Certified correlations of the spin-½ Heisenberg four-leg ladder

Each cell n ∈ ℤ has spins aₙ, bₙ, cₙ and dₙ of length ½ (ħ = 1), and

H = Σₙ [aₙ·aₙ₊₁ + bₙ·bₙ₊₁ + cₙ·cₙ₊₁ + dₙ·dₙ₊₁ + aₙ·bₙ + bₙ·cₙ + cₙ·dₙ].

Bound the mean of O = cₙ·aₙ₊₁, averaged over n, in every ground state, and then other correlations.

Bounds are rounded outwards (lower ones down, upper ones up). Widths come from the printed bounds.

The spectrum of O runs from −0.75 to 0.25. A matrix-product state of bond dimension χ = 48 has energy at most U = −2.4714 per cell. A ground state of H is a trial state for H + tΣₙO, so if that operator's energy is at least L(t), then t⟨O⟩ ≥ L(t) − U.

For t = 2, that operator is the sum of the translates of

K = a₂·a₃ + 0.5 b₁·b₂ + 0.5 b₂·b₃ + c₁·c₂ + d₁·d₂ + 0.58 a₂·b₂ + 0.42 a₃·b₃ + 0.42 b₁·c₁ + 0.58 b₂·c₂ + 0.48 c₁·d₁ + 0.52 c₂·d₂ + c₁·a₂ + c₂·a₃.

The lowest sectors of K begin at −3.6372 for total spin ½, −2.936 for 3/2 and −1.865 for 5/2. So ⟨O⟩ ≥ (−3.638 + 2.4714)/2 ≥ −0.584.

Averaged over translations, any state's density matrix on the consecutive sites c₁, d₁, a₂, b₂, c₂, d₂, a₃, b₃, c₃, d₃, a₄ (written c₁…a₄) has equal marginals on its first and last seven spins. Minimizing the energy over all such matrices, at round values of t picked with hindsight from the optimization below, gives:

t | L(t) | ⟨O⟩
−5 | −3.529 | ≤ 0.212
−2 | −2.870 | ≤ 0.200
−1 | −2.717 | ≤ 0.246
1 | −2.957 | ≥ −0.486
2 | −3.399 | ≥ −0.464
5 | −5.280 | ≥ −0.562

With t optimized for each side, and shown rounded, the interval closes as follows. Each row rests on separate certificates, which are not printed. At infinite t, H drops out, which leaves a bound on O alone, such as an end of its spectrum. Widths are fractions of the operator's spectral range.

best cluster tried of each length, by L(0) | L(0) | best t (lower, upper) | ⟨O⟩ | width | time
a₁…d₂ | −3.335 | 3.88, −∞ | −0.627 to 0.25 | 88% | 0.2 s
b₁…b₃ | −3.081 | 2.88, −15 | −0.550 to 0.246 | 80% | 0.2 s
d₁…a₄ | −2.835 | 1.9, −4.74 | −0.472 to 0.232 | 70% | 0.5 s
c₁…a₄ | −2.709 | 1.6, −2.3 | −0.459 to 0.199 | 66% | 3 s

Without any U, c₁…a₄ allows −0.75 to 0.25; with U = −1.74999 (χ = 1), −0.706 to 0.25; with U = −2.028 (χ = 2), −0.642 to 0.25; with U = −2.258 (χ = 4), −0.564 to 0.248; with U = −2.388 (χ = 8), −0.506 to 0.227.

The same method bounds other means. The last two columns, from the density matrix that gives L(0) and from the trial state, are uncertified.

operator | spectral range | proved on c₁…a₄ | width | at L(0) | trial state
aₙ·aₙ₊₁ | 1 | −0.501 to −0.201 | 30% | −0.465 | −0.367
bₙ·bₙ₊₁ | 1 | −0.75 to −0.172 | 58% | −0.579 | −0.323
aₙ·bₙ | 1 | −0.624 to 0.092 | 72% | −0.249 | −0.392
bₙ·cₙ | 1 | −0.556 to 0.105 | 66% | −0.212 | −0.309
dₙ·aₙ₊₁ | 1 | −0.324 to 0.25 | 57% | 0.086 | 0.134
aₙ·cₙ | 1 | −0.278 to 0.25 | 53% | 0.106 | 0.173
cₙ·aₙ₊₁ | 1 | −0.459 to 0.199 | 66% | −0.113 | −0.160
aₙ·dₙ | 1 | −0.453 to 0.226 | 68% | −0.087 | −0.152
bₙ·aₙ₊₁ | 1 | −0.110 to 0.25 | 36% | 0.189 | 0.209

The signs of ⟨aₙ·bₙ⟩, ⟨bₙ·cₙ⟩, ⟨dₙ·aₙ₊₁⟩, ⟨aₙ·cₙ⟩, ⟨cₙ·aₙ₊₁⟩, ⟨aₙ·dₙ⟩ and ⟨bₙ·aₙ₊₁⟩ stay open.